Three electrons on a ring with a barrier

Three electrons (ħ = m = 1) move in the continuum on a ring of circumference 4, with −2 ≤ x ≤ 2, in the potential v(x) = 2χ[−0.5, 0.5], where χ is 1 on its interval and 0 elsewhere. They have the softened Coulomb repulsion w(r) = 2/√(r² + 1) along the chord r = (4/π)|sin(πΔx/4)|. E is the lowest doublet without flux. What does a flux Φ of half a quantum do?

Bounds, including those on w and one-electron levels, are rounded outwards (lower ones down, upper ones up). Tabulated gaps come from the printed numbers.

The lowest one-electron levels are:
Φ | orbital | free wavenumber | energy to first order in v | certified at least
0 | 1 | 0 | 0 + 0.500 | 0.261
0 | 2, 3 | ±(1/2)π | 1.234 + 0.500 ± 0.318 | 1.382, 2.114
0 | 4, 5 | ±π | 4.935 + 0.500 ± 0 | 5.394, 5.564
½ | 1, 2 | ±(1/4)π | 0.308 + 0.500 ± 0.450 | 0.347, 0.997
½ | 3, 4 | ±(3/4)π | 2.776 + 0.500 ± 0.150 | 3.078, 3.593
Dropping w gives E ≥ 2 × 0.261 + 1.382 = 1.904, and w ≥ w(4/π) ≥ 1.235 for each of three pairs raises that to 5.609.

A preliminary trial state gives E ≤ 6.42. Bazley's inequality w ≥ P[P(w + c)⁻¹P]⁻¹P − c holds for any projection P and shift c > 0. If P keeps the orbital products with energy under the cutoff 6.42 + 3c, all others stay at or above 6.42, and a finite matrix gives the bound. Projected singly, the pairs in the orbitals (1,1,2), even or odd under exchange, would trade means for harmonic means:
pair | number | ⟨w⟩ | 1/⟨1/(w + 0.7)⟩ − 0.7
(1,1) even | 1 | 1.612 | 1.582
(1,2) odd | 1.5 | 1.560 − 0.184 ≈ 1.376 | 1.365
(1,2) even | 0.5 | 1.560 + 0.184 ≈ 1.744 | 1.722
First order is about 1.904 + 1.612 + 1.5 × 1.376 + 0.5 × 1.744 ≈ 6.452. The cutoff 8.52 keeps 20 doublets and gives 6.418. The best trial state's main configurations in the first eight orbitals have these uncertified weights.
orbitals | energy | in that matrix's lowest state | in the best trial state
(1,1,2) | 2 × 0.261 + 1.382 = 1.904 | 0.9885 | 0.9882
(1,2,3) | 0.261 + 1.382 + 2.114 = 3.757 | 0.0086 | 0.0088
(2,3,3) | 1.382 + 2 × 2.114 = 5.610 | 0.0011 | 0.0011
(1,2,5) | 0.261 + 1.382 + 5.564 = 7.207 | 0.0007 | 0.0007
(1,1,4) | 2 × 0.261 + 5.394 = 5.916 | 0.0007 | 0.0007
(1,3,4) | 0.261 + 2.114 + 5.394 = 7.769 | 0.0004 | 0.0004
all others | – | under 0.0005 | 0.0001

Rayleigh–Ritz gives upper bounds, and gaps are relative to w's effect, 4.52.
c | cutoff | states | lower | upper | gap | time
0.7 | 8.52 | 20 | 6.4180 | 6.4203 | 0.051% | 30 ms
3 | 15.42 | 54 | 6.41946 | 6.41978 | 0.0071% | 30 ms
7 | 27.42 | 136 | 6.419643 | 6.419707 | 0.0014% | 50 ms
15 | 51.42 | 346 | 6.419647 | 6.419706 | 0.0013% | 0.12 s
30 | 96.42 | 934 | 6.419647 | 6.419706 | 0.0013% | 0.55 s
At the fixed cutoff 51.42, c = 0.75 gives 6.419646, c = 7.5 gives 6.419647, c = 15 gives 6.419647 and c = 16.5 gives only the omitted states' 51.42 − 3 × 16.5 = 1.92. Altogether 6.419647 ≤ E ≤ 6.419706. Even without w, the enclosures of the orbital energies would leave a gap of 5.0×10⁻⁵.

The same method encloses the other states.
state | bound without w | main orbitals and weight | lower | upper | minus E
lowest quartet at Φ = 0 | 3.757 | (1,2,3), over 99% | 8.010646 | 8.010736 | [1.590940, 1.591089]
lowest doublet at Φ = ½ | 1.691 | (1,1,2), 99% | 6.206373 | 6.206433 | [−0.213333, −0.213214]
lowest quartet at Φ = ½ | 4.422 | (1,2,3), over 99% | 8.679098 | 8.679194 | [2.259392, 2.259547]
The flux lowers the ground state by between 0.213214 and 0.213333. The ground state is a doublet at both fluxes.

Other repulsions give:
w | ground state at Φ = 0 | at Φ = ½ | shift
0.2/√(r² + 1) | doublet [2.35940, 2.35946] | doublet [2.14775, 2.14781] | [−0.21171, −0.21159]
0.5/√(r² + 1) | doublet [3.03971, 3.03977] | doublet [2.82751, 2.82758] | [−0.21226, −0.21213]
1/√(r² + 1) | doublet [4.17020, 4.17027] | doublet [3.95737, 3.95744] | [−0.21290, −0.21276]
3/√(r² + 1) | doublet [8.65544, 8.65551] | doublet [8.44243, 8.44250] | [−0.21308, −0.21294]